Zero-point energy of ¹⁰⁷Ag⁶³Cu from local energies

The ¹Σ⁺ state of ¹⁰⁷Ag⁶³Cu, not rotating, is modelled in cm⁻¹ on the whole line by

H = −0.8341 d²/dx² + V, V = 13660y² − 300y³ + 1200y⁴, y = 1 − e⁻ˣ < 1.

Here x = 1.4(r − 2.415) for a bond length r in Å, and the reduced mass 39.612 u gives the kinetic coefficient K = 0.8341. V was fitted to CCSD(T)/def2-TZVPP energies from 2.21 to 2.78 Å (rms error 0.4 cm⁻¹ about its unrounded minimum) and made to keep a single well outside that range; the rounded numbers define H.

Enclose the lowest eigenvalue E₀, and test the spectroscopic formulas for ¹⁰⁷Ag⁶³Cu against it. All claims are about this model, not about experiment.

Bounds, including any figure marked "at least", are rounded outwards (lower ones down, upper ones up). Slacks and percentages come from the printed numbers.

Expanding, V = 13660(x² − 1.022x³ + 0.7041x⁴ + …). Perturbation theory then gives levels Y₀₀ + ωₑ(v + ½) − ωₑxₑ(v + ½)², with ωₑ = 2√(0.8341·13660) = 213.483545, ωₑxₑ = 0.752421 and Dunham's constant Y₀₀ = 0.029679.

A Morse curve D(y − η)² has levels (2v + 1)√(KD)(1 − η) − K(v + ½)². With D = 13649.4 and η = 3.8×10⁻⁵, V minus that curve is about −1.971×10⁻⁵ + 1.037y + 10.6y² − 300y³ + 1200y⁴, which is at least −0.015 (lowest at y = −0.023). So

E₀ ≥ √(0.8341·13649.4)·0.999962 − 0.8341/4 − 0.015 ≥ 106.47.

For A = d/dx + W(y), H = K A†A + U with U = V − KW² + K(1 − y)dW/dy, so E₀ ≥ min U. A linear W repeats the Morse comparison. A term wy² in W would cancel the −300y³ at w ≈ −1.40, and keeps U bounded below for |w| < √(1200/0.8341) = 37.9. Take

W = −0.51096 + 128.02y − 1.4y²,
U ≈ 106.5637 + 0.00517y − 9.023y² − 1.012y³ + 1198y⁴.

U has minima 106.5466 at y = −0.061 and 106.5468 at y = 0.062, so E₀ ≥ 106.546. That removes 67% of the Morse bound's slack. It is still 0.037 under the best upper bound below, 106.5831226. In an uncertified grid solution the discarded K⟨A†A⟩ accounts for 3.5×10⁻⁵ cm⁻¹, and the rest is the mean of U above the bound.

From above, take φ = exp(−127.48x − 128e⁻ˣ). Integrating by parts, 256⟨yⁿ⁺¹⟩ = (1.04 − n)⟨yⁿ⟩ + n⟨yⁿ⁻¹⟩, so ⟨y⟩ = 0.004063, ⟨y²⟩ = 0.0039068848, ⟨y³⟩ = 1.709×10⁻⁵ and ⟨y⁴⟩ = 4.5653×10⁻⁵. The kinetic energy is 0.8341·127.48/2, and

E₀ ≤ ⟨H⟩ ≈ 53.165534 + 53.368046 − 0.005126 + 0.054784, at most 106.58324.

The local energy Hφ/φ ≈ 106.539 + 4.271y − 5.894y² − 300y³ + 1200y⁴ has variance σ² = 0.070363. Also V ≥ 13660y² − 0.5, which puts E₁ above 317.8. Temple's inequality, E₀ ≥ ⟨H⟩ − σ²/(E₁ − ⟨H⟩), then lowers ⟨H⟩ by 0.070363/(317.8 − 106.58324) ≈ 0.000333, to E₀ ≥ 106.58290.

Now multiply φ by a polynomial F(y). Any positive ψ gives Barta's bound E₀ ≥ min Hψ/ψ, which is the factorization with W = −ψ′/ψ; a linear program chooses F for it. Temple's bound uses the F of lowest energy (Ritz's). Each slack is the distance below 106.5831226, relative to the anharmonic shift |E₀ − ωₑ/2| = 0.159.

degree ≤ | Barta | slack | Temple | slack | Ritz (upper) | time
0 | 106.34 | 153% | 106.58290 | 0.14% | 106.58324 | 100 ms
2 | 106.46 | 77% | 106.58298 | 0.090% | 106.583181 | 400 ms
4 | 106.550 | 21% | 106.5831221 | 0.00031% | 106.5831227 | 500 ms
6 | 106.58268 | 0.28% | 106.5831225 | 6.3×10⁻⁵% | 106.5831226 | 600 ms
8 | 106.583100 | 0.014% | 106.5831225 | 6.3×10⁻⁵% | 106.5831226 | 1.3 s

Barta's certificate for degree ≤ 4 is F = 1 − 0.0089y − 0.016y² + 0.467y³ + 0.18y⁴. Its local energy dips to 106.5507 at y = −0.063 and 106.5514 at y = 0.060, while φ has an rms width of 0.062 in y. Sturm's theorem shows that neither F nor (H − 106.55)(Fφ)/φ has a root with y ≤ 1.

Barta's bound passes Temple's for φ alone at degree 8. For ¹⁰⁷Ag⁶³Cu the best enclosure is 106.5831225 ≤ E₀ ≤ 106.5831226 cm⁻¹. Hence ωₑ/2 = 106.742 is too high by at least 0.15, ωₑ/2 − ωₑxₑ/4 = 106.5537 is too low by at least 0.029 and ωₑ/2 − ωₑxₑ/4 + Y₀₀ = 106.583346 is too high by at least 0.00022.

Gaps and ratios use the printed bounds unless stated. Intermediate decimals and uncertified values are each rounded from full precision, but the tested formulas use the printed constants. The final lower bound is the table's at degree 6, and the worked certificates are lower rungs.